Two-mode Dicke model of 20 qubits with a diamagnetic term and a direct dipole coupling

N = 20 qubits with Pauli matrices X, Y, Z couple to two untruncated modes through q = a + a†, q′ = b + b† and y = ΣXᵢ/√N. In units of a's quantum,
H = a†a + 4b†b + ΣZᵢ + 0.25q² + 0.4qy + 0.6q′y + 0.25y².
Enclose the ground energy E over all spin sectors, and ⟨q²⟩.

Bounds and percentage ranges are rounded outwards (lower ends down, upper ends up), and product states' energies are rounded up. Gaps and percentage errors come from the printed numbers.

With |A|² = A†A, a†a = |a − a†|²/4 + q²/4 − 1/2, so the commuting coordinates x = (q, q′, y) have the potential xᵀKx/4, with K = [2, 0, 0.8; 0, 4, 1.2; 0.8, 1.2, 1]. The qubits' splitting is Δ = 2. If their total spin were an oscillator (Holstein–Primakoff), the squared frequencies would be the eigenvalues of diag(1, 4, 2)(K + diag(0, 0, 2)), so z³ − 24z² + 127.2z − 148.48 = 0 and z ≈ 1.64, 5.31, 17.1. The unrounded roots estimate E as (Σ√z − 7)/2 − 20 ≈ −19.642943. A product state with ⟨X⟩ = 0, and each mode in its best Gaussian state, gives E ≤ −19.542893. Ritz's method on 19866 permutation-symmetric states about it gives E ≤ −19.642723, a gain of C ≈ 0.0998.

From below, subtract |A|²/4 for one operator A on each mode and each qubit, as if the ground state were a Gaussian in x.
For a: A = (a − a†) + 1.379q − 0.015q′ + 0.218y. Its commutator leaves (1.379 − 1)/2 = 0.1895.
For b: A = 2(b − b†) − 0.031q + 1.981q′ + 0.381y. Its commutator leaves (3.962 − 4)/2 = −0.019.
For a qubit: A = −icY + 1.403(X − y/√20) + (0.307q + 0.269q′ + 1.665y)/√20. Its own X has the weight 1.403 + (1.665 − 1.403)/20 = 1.4161, so c = 2/1.4161 ≈ 1.41232964 makes the commutator supply Z. In the sum over the group, Σ(X − y/√N)² = N − y² and its cross terms cancel, so the group costs 20(c² + 1.403²)/4 ≤ 19.815421.
Let W's rows be the linear forms in x that end each A. What is left of K is
K + diag(0, 0, 1.403²) − WᵀW = [0.003149, −0.000487, 0.000034; −0.000487, 0.003053, 0.000624; 0.000034, 0.000624, 0.003499].
That is positive semidefinite, with the nonzero pivots 0.0031, 0.0030, 0.0034, so E ≥ 0.1895 − 0.019 − 19.815421 = −19.644921.

With more digits, and with parts of W left out:
restriction | lower bound | gap/C | time
no x in the modes' A (adiabatic) | −22.275 | 26 | 20 ms
W diagonal | −20.561 | 9.2 | 20 ms
no q or q′ in the qubits' A | −19.716 | 0.73 | 20 ms
no y in the modes' A | −19.737 | 0.94 | 20 ms
no restriction | −19.642810 | 8.7e-4 | 10 ms
The oscillator estimate is too low by 0.13% to 0.23% of C.

Re-optimized squares give H + 0.01q² ≥ −19.635375 and H − 0.01q² ≥ −19.65033. Subtracting E ≤ −19.642723 and dividing shows 0.7348 ≤ ⟨q²⟩ ≤ 0.7607 in the ground state, where a's vacuum has 1.

With one thing changed, and C taken afresh in each row:
change | product state's energy (⟨X⟩ = 0) | oscillator estimate | E | gap/C
mode–qubit couplings × 0.25 | −19.542893 | −19.572510 | [−19.571731, −19.571707] | 8.3e-4
× 0.5 | −19.542893 | −19.585820 | [−19.585171, −19.585139] | 7.6e-4
× 0.75 | −19.542893 | −19.608818 | [−19.608384, −19.608335] | 7.5e-4
× 1.5 | −19.54289 | −19.75751 | [−19.75809, −19.75762] | 0.0022
× 2 | −19.5428 | −20.0250 | [−20.0185, −20.0096] | 0.019
each N × 4 | −79.542893 | −79.642943 | [−79.642911, −79.642888] | 2.3e-4
each N × 20 | −399.5428932 | −399.6429430 | [−399.6429400, −399.6429320] | 8.0e-5